How much frustration a ferromagnet on a modulated dice lattice survives, J = (−0.5, −1, −1, J₄)

Spins 1/2 sit on an infinite dice lattice with a periodic pattern of couplings. Its 2D cell has twelve sites (A1 to A3, B, C1 to C6, D1, D2), and C2(−1,0) is C2 shifted by (−1,0) cells. Each cell's 24 bonds form four symmetry classes:
class 1, J₁ = −0.5: A1–C1, A1–C5, A2–C3, A2–C6, A3–C2(−1,0), A3–C4 (making three-site paths)
class 2, J₂ = −1: A1–D1, A1–D2(0,1), A2–D1, A2–D2(1,0), A3–D1, A3–D2 (making a connected net)
class 3, J₃ = −1: B–C1, B–C2, B–C3(0,1), B–C4(1,0), B–C5, B–C6(0,1) (making six-arm stars)
class 4, J₄ > 0: A1–C3(−1,1), A1–C4, A2–C1, A2–C2, A3–C5(0,−1), A3–C6 (making three-site paths)
H = Σ J Sᵢ·Sⱼ counts each bond once, with ħ = 1. Bound J₄*, the largest J₄ at which the fully polarized state is a ground state.

Bounds are rounded outwards (lower ones down, upper ones up), and a tiny safety margin can shift even round values. Gaps come from the printed bounds.

Let p₁, p₂, p₃, p₄ average the singlet projector Π = 1/4 − S·S by class. A cell's energy exceeds the polarized state's by 3p₁ + 6p₂ + 6p₃ − 6J₄p₄. Three spins obey aΠ₁₂ + bΠ₂₃ ≥ Π₁₃/(1/a + 1/b) for a, b > 0, like conductances in series. The path A1–D2(0,1)–A2(−1,1)–C3(−1,1) spans a class-4 bond. Sharing each ferromagnetic coupling among that path's symmetry copies gives 1/2 to its one class-1 bond and 1/2 to each of its two class-2 bonds. So J₄* ≥ 1/(2 + 2 × 2) = 1/6.

To test a magnon, tilt the spins by small angles proportional to u = −3, 6, −6, −11, −11, −12, 10, −10, −11, 12, −1, 1 on A1, A2, A3, B, C1, C2, C3, C4, C5, C6, D1, D2, changing sign with each step along the second axis. A bond's Π is then proportional to (Δu)², and by class Σ(Δu)² is 2 × 4² + 2 × 6² + 2 × 8² = 232, 2 × 2² + 2 × 5² + 2 × 7² = 156, 4 × 1² = 4 and 2 × 7² + 2 × 17² + 2 × 18² = 1324. So J₄* ≤ (0.5 × 232 + 156 + 4)/1324 = 69/331 < 0.209.

This optimized state lies below the polarized one for J₄ over its entry, by interval arithmetic.
state | J₄* ≤
one magnon, with Bloch phases (120°, −120°) per cell | 0.201
A search for compact bound states of two, three or four magnons found none that beats one magnon.

Spread the coefficients of 3p₁ + 6p₂ + 6p₃ − 6J₄p₄ over a cluster to make an operator W, perhaps with added terms whose weights cancel over equivalent places. If W ≥ 0, then summing its symmetry copies shows that no state lies below the polarized one, so J₄* ≥ J₄. Here are two of 24 clusters tried with tuned weights, each the best trade-off of bound and simplicity in its size range:
I, C1 with its three neighbours and three further sites: C1, A2, A1, B, C2, D1, C4(1,0)
II, a square with five of its ten neighbours: A1, C1, A2, D1, C6, A3, C4, C2, B
The table has the best J₄ at which a search by Newton's method certified each, to 0.001, with the number of free weights in brackets.
cluster | sites | equal weights | tuned weights | added pair terms | added four-site terms | gap relative to 0.201 | seconds
I | 7 | 0.127 | 0.166 (4) | none free | 0.166 (5) | 17% | 0.2
II | 9 | 0.142 | 0.199 (8) | 0.199 (16) | 0.199 (87) | 1.0% | 0.4

At J₄ = 0.19, number the sites of II from 1 to 9 and share out these weights evenly:
Π, class 1, total 3: 1.01 over 1–2; 1.01 over 3–5; 0.98 over 6–7
Π, class 2, total 6: 2.01 over 1–4; 1.99 over 3–4; 2 over 4–6
Π, class 3, total 6: 3.09 over 2–9; 2.91 over 8–9
Π, class 4, total −1.14: −0.38 over 1–7; −0.39 over 2–3; 0.02 over 3–8; −0.39 over 5–6
Interval Cholesky factorization proves W ≥ 0.010 outside the polarized multiplet, where it vanishes, so J₄* ≥ 0.19. The table's 0.199 comes from a separate certificate at that J₄, with the weights tuned to seven decimals.

The best lower bound is the table's entry for II with tuned weights, whose certificate isn't printed. So 0.199 ≤ J₄* ≤ 0.201. The two sides are only 0.002 apart.